Eleven strictly correlated electrons in a Gaussian dot with a power-law core

In the continuous plane, eleven electrons have a density ρ that is the sum of a part ∝ (1 + r²/4)⁻⁵, holding 1, and a part ∝ exp(−r²/4), holding 10. Pairs at distance d repel with w = 1/d. V is the least mean repulsion of any plan, a joint distribution of the 11 positions with density ρ.

Bounds on V are rounded outwards (lower ones down, upper ones up), and percentages come from the printed numbers unless stated otherwise.

A first bound uses only ∫r²ρ = 1·(4/3) + 10·4 = 124/3. As Σ_{i<j} d² = 11Σ|r_i|² − |Σr_i|², the mean d² of the 55 pairs is at most (1/5)·(124/3) ≈ 8.27, and since w is falling and convex in d², V is at least 55 times w at that d²: V ≥ 19.1.

Upper bounds. The mean number N(r) within r is 1, 2, … at r = 0.556, 0.818, 1.04, 1.26, 1.47, 1.69, 1.93, 2.21, 2.55, 3.04. Cut ρ into 2200 thin annuli of equal weight, deal them into 200 equally likely configurations, optimize each one's angles and rotate it at random. Placing electrons at N(r) = t, 1 + t, 2 + t, … for 0 < t < 1 gives V ≤ 25.9366, the zigzag t, 2 − t, 2 + t, 4 − t, 4 + t, … gives 25.8581, and annealing the deal gives 25.8242 (8 s).

Lower bounds. Suppose w ≥ g = u(r) + u(r′) + Σ_{l≤L} K_l(r, r′) cos lθ at all radii and mutual angles θ, where each kernel K_l is positive semidefinite. Summed over all pairs and self-pairs, its term is a sum of squared multipole moments, which average at least those of ρ (zero for l > 0). So V ≥ 10∫ρu + ½∬ρρK₀ − ½Σ∫ρK_l(r, r). A semidefinite program finds g in 20 radial splines, and interval arithmetic checks it everywhere, lowering it slightly where needed. Gaps to the best plan are relative to its repulsion:
L | unknowns | V ≥ | gap | time | g at r = r′ = 1.6
0 | 210 | 18.9160 | 27% | 5 s | 0.312
1 | 420 | 23.6722 | 8.3% | 7 s | 0.439 + 0.177 cos θ
2 | 630 | 25.1712 | 2.5% | 8 s | 0.510 + 0.278 cos θ + 0.080 cos 2θ
3 | 840 | 25.6595 | 0.64% | 10 s | 0.555 + 0.345 cos θ + 0.128 cos 2θ + 0.038 cos 3θ
4 | 1050 | 25.7898 | 0.13% | 13 s | 0.582 + 0.387 cos θ + 0.163 cos 2θ + 0.062 cos 3θ + 0.017 cos 4θ
6 | 1470 | 25.8048 | 0.075% | 18 s | 0.593 + 0.404 cos θ + 0.176 cos 2θ + 0.072 cos 3θ + 0.024 cos 4θ + 0.005 cos 5θ
8 | 1890 | 25.8051 | 0.074% | 28 s | 0.593 + 0.404 cos θ + 0.176 cos 2θ + 0.072 cos 3θ + 0.024 cos 4θ + 0.005 cos 5θ
Terms of g under 0.0005 in size are left out.

So 25.8051 ≤ V ≤ 25.8242. What follows is uncertified. In the best plan, multipole fluctuations account for 9% of the unrounded gap (l = 0), 18% (l = 1), 4% (l = 2), 2% (l = 3), 3% (l = 4) and 4% (l = 5). The rest is any other l, w − g on the plan's pairs, and discretization.

The bound's derivative approximates the Kantorovich potential v = δV/δρ; a trap −v would balance the repulsion. The last three columns are averages over the best plan, for an electron at r and for the count within r:
r | N(r) | ρ | v − v(4) | r² × outward force | distance to nearest neighbour | count's variance
0.24 | 0.20 | 1.1 | 4.84 | 0.03 | 1.1 | 0.16
0.42 | 0.59 | 1.0 | 4.70 | 0.17 | 1.1 | 0.24
0.74 | 1.68 | 0.86 | 4.29 | 0.82 | 1.1 | 0.34
0.99 | 2.76 | 0.73 | 3.88 | 1.68 | 1.1 | 0.26
1.2 | 3.73 | 0.62 | 3.51 | 2.61 | 1.1 | 0.43
1.5 | 5.13 | 0.49 | 2.95 | 4.12 | 1.2 | 0.65
1.7 | 6.03 | 0.41 | 2.59 | 5.14 | 1.3 | 0.15
2 | 7.26 | 0.30 | 2.08 | 6.55 | 1.4 | 0.67
2.3 | 8.30 | 0.22 | 1.62 | 7.58 | 1.5 | 0.45
2.7 | 9.37 | 0.13 | 1.11 | 8.51 | 1.7 | 0.31
3.4 | 10.44 | 0.045 | 0.424 | 9.42 | 2.2 | 0.29
4 | 10.82 | 0.015 | 0 | 9.78 | 2.7 | 0.15

How closely the rounded series for g follow w at r = r′ = 1.6 (rounded and not yet lowered, they can slightly exceed it):
θ | w | L = 1 | L = 2 | L = 4 | L = 8
15° | 2.394 | 0.610 | 0.848 | 1.149 | 1.200
30° | 1.207 | 0.592 | 0.791 | 0.990 | 1.015
45° | 0.817 | 0.564 | 0.707 | 0.795 | 0.800
60° | 0.625 | 0.528 | 0.609 | 0.624 | 0.626
75° | 0.513 | 0.485 | 0.513 | 0.506 | 0.511
90° | 0.442 | 0.439 | 0.430 | 0.436 | 0.441
105° | 0.394 | 0.393 | 0.369 | 0.393 | 0.394
120° | 0.361 | 0.351 | 0.331 | 0.361 | 0.361
150° | 0.324 | 0.286 | 0.309 | 0.320 | 0.323
180° | 0.312 | 0.262 | 0.312 | 0.313 | 0.312

Each program's dual is a relaxed pair distribution. In any plan 11 + 2⟨Σ_{i<j} cos lθ⟩ is a mean square, but these distributions need to keep it nonnegative only for l ≤ L:
l | L = 1 | L = 2 | L = 4 | L = 8 | plan
1 | 0.2 | 0.2 | 0.4 | 0.4 | 0.6
2 | −91 | 1.6 | 0.5 | 0.5 | 0.5
3 | 38 | −81 | 2.4 | 1.3 | 1.5
4 | 101 | 50 | 8 | 9 | 9
5 | −29 | 16 | −21 | 1.6 | 2.2
6 | −58 | 75 | 54 | 20 | 26

Some of the plan's configurations, as radii and angles from the outermost, with their repulsion before rounding:
2.9 at 0°, 2.6 at 79°, 2.6 at 282°, 2.2 at 148°, 2.2 at 213°, 1.3 at 35°, 1.3 at 327°, 1.1 at 104°, 1.0 at 257°, 0.91 at 180°, 0.17 at 3°: repulsion 26.0
3.1 at 0°, 3.0 at 90°, 2.3 at 286°, 2.2 at 161°, 1.9 at 223°, 1.5 at 44°, 1.3 at 337°, 1.2 at 109°, 0.86 at 267°, 0.82 at 181°, 0.30 at 39°: repulsion 25.9
3.6 at 0°, 2.8 at 92°, 2.5 at 274°, 1.9 at 154°, 1.8 at 214°, 1.5 at 37°, 1.5 at 330°, 1.1 at 100°, 0.96 at 267°, 0.66 at 179°, 0.39 at 10°: repulsion 25.8
4.0 at 0°, 2.7 at 93°, 2.6 at 270°, 1.8 at 152°, 1.8 at 211°, 1.6 at 35°, 1.6 at 328°, 1.0 at 95°, 0.98 at 267°, 0.61 at 180°, 0.46 at 3°: repulsion 25.6
4.5 at 0°, 2.5 at 161°, 2.1 at 259°, 1.9 at 56°, 1.7 at 310°, 1.6 at 109°, 1.6 at 211°, 1.4 at 2°, 0.77 at 161°, 0.59 at 272°, 0.53 at 55°: repulsion 25.8